Glauber dynamics of the Ising antiferromagnet in a field on the honeycomb lattice with a site on every edge

Every site of the honeycomb lattice with a site on every edge (each corner site has 3 neighbours; each edge site has 2 neighbours) has a spin + or −. A configuration's weight has a factor 1/3 per bond with equal spins and 2 per +. At rate 1 each site is redrawn given the rest. Bound the generator's least nonzero decay rate Δ, for all large periodic systems whose sides are multiples of 6 cells.

All bounds and ranges are rounded outwards (lower limits down, upper ones up). The percentage width comes from the printed bounds.

Dobrushin's bound. A one-site difference between two coupled copies heals at rate 1. It spreads to a neighbour no faster than its influence, the total variation by which it changes that neighbour's law. So Δ ≥ 1 − Σ influence. Throughout, outside neighbours are treated as independent, even if shared or adjacent, which only adds cases. A site's law, as one neighbour (the partner) changes, with one row for each value of its odds:
other neighbours | odds +:− without the partner | P(+) if the partner is +, − | influence
corner site:
++ | 2:9 | 2/29, 2/5 | 48/145
+− | 2:1 | 2/5, 6/7 | 16/35
−− | 18:1 | 6/7, 54/55 | 48/385
edge site:
+ | 2:3 | 2/11, 2/3 | 16/33
− | 6:1 | 2/3, 18/19 | 16/57
Here weighting corner and edge sites 5:4 multiplies each term by the neighbour's weight over the site's, and 1 − max((12/5)·16/33, (5/2)·16/35) is −9/55, so it fails.

Pairs. Minus the generator is a sum H of projectors hₓ = 1 − (conditional average over site x), which commute unless adjacent, so H² ≥ H + Σ{h,h′} over bonds. Also {h,h′} ≥ −c(th + h′/t) for any t > 0, with c the two sites' maximal correlation given the rest. The largest distinct values:
their odds without each other | joint weights | c²
2:9, 2:3 | [[4,18], [54,27]] | 864²/(22·81·58·45) = 0.1605
2:9, 6:1 | [[4,2], [54,3]] | 96²/(6·57·58·5) = 0.09292
2:1, 2:3 | [[4,18], [6,3]] | 96²/(22·9·10·21) = 0.2216
2:1, 6:1 | [[12,6], [18,1]] | 96²/(18·19·30·7) = 0.1283
18:1, 2:3 | [[12,54], [2,1]] | 96²/(66·3·14·55) = 0.06045
18:1, 6:1 | [[108,54], [18,1]] | 864²/(162·19·126·55) = 0.03500
So c ≤ 0.4708. Then weighting corner and edge sites 5:4 multiplies each term by the neighbour's weight over the site's, and 1 − max((12/5)·0.4708, (5/2)·0.4708) is about −0.18, so it fails.

The coefficient of h may depend on the other sites, which h leaves alone. An exact check shows {h,h′} + ah + a′h′ ≥ 0 with these a, listed by the site's odds without its partner, for partner +, −:
corner site: 2:9 → 0.323, 0.233; 2:1 → 0.369, 0.436; 18:1 → 0.099, 0.323
edge site: 2:3 → 0.485, 0.66; 6:1 → 0.31, 0.485
Over its bonds, a site's a add up to 3·0.323 = 0.969 amid +++ (corner); 0.233 + 2·0.369 = 0.971 amid ++− (corner); 2·0.436 + 0.099 = 0.971 amid +−− (corner); 3·0.323 = 0.969 amid −−− (corner); 2·0.485 = 0.97 amid ++ (edge); 0.66 + 0.31 = 0.97 amid +− (edge); 2·0.485 = 0.97 amid −− (edge). The largest possible sum is 0.971, so Δ ≥ 0.029.

Clusters. A semidefinite program shares the products in H² among the bonds and the connected sets of k sites, so that each set's Σb{h,h′} + Σah is ≥ 0 for every boundary. Then Δ ≥ 1 − Σa, summed over the sets that contain a site.
k | shapes | boundary cases | Δ ≥ (each a constant) | Δ ≥ (each a depends on the neighbours) | unknowns in the latter | seconds
2 | 1 | 6 | fails (≈ −0.15) | 0.0310 | 10 | 0.02
3 | 2 | 18 | fails (≈ −0.051) | 0.0803 | 33 | 0.07
4 | 2 | 22 | 0.0631 | 0.0938 | 48 | 0.2
5 | 3 | 37 | 0.0770 | 0.102 | 80 | 2
Without the positive products of non-neighbours, k = 5 gives 0.0559.

Upper bound. Δ ≤ ⟨H²⟩/⟨H⟩ for any test function. Take Σεₓuₓ, with u = 1, −1 on +, − and ε alternating in sign, of size 4:3 on corner and edge sites. With dₓ = hₓuₓ, the ratio is 1 + 2Σ_bonds Re(ε*ε′)⟨dd′⟩/Σ_sites |ε|²⟨d²⟩. Each average lies between its extremes over all boundary conditions of a surrounding patch:
patch | ⟨d²⟩ corner | ⟨d²⟩ edge | ⟨dd′⟩ | Δ ≤
5 sites (0.01 s) | 0.375 to 0.561 | 0.375 to 0.746 | 0.132 to 0.261 | 0.502
10 sites (0.03 s) | 0.435 to 0.537 | 0.453 to 0.641 | 0.159 to 0.218 | 0.337
14 sites (0.04 s) | 0.474 to 0.514 | 0.477 to 0.635 | 0.166 to 0.214 | 0.289
20 sites (1 s) | 0.48 to 0.511 | 0.501 to 0.611 | 0.173 to 0.201 | 0.242
Per cell, the last is 1 + (−144·0.173)/(32·0.511 + 27·0.611). So 0.102 ≤ Δ ≤ 0.242, a width of 58% of the upper bound.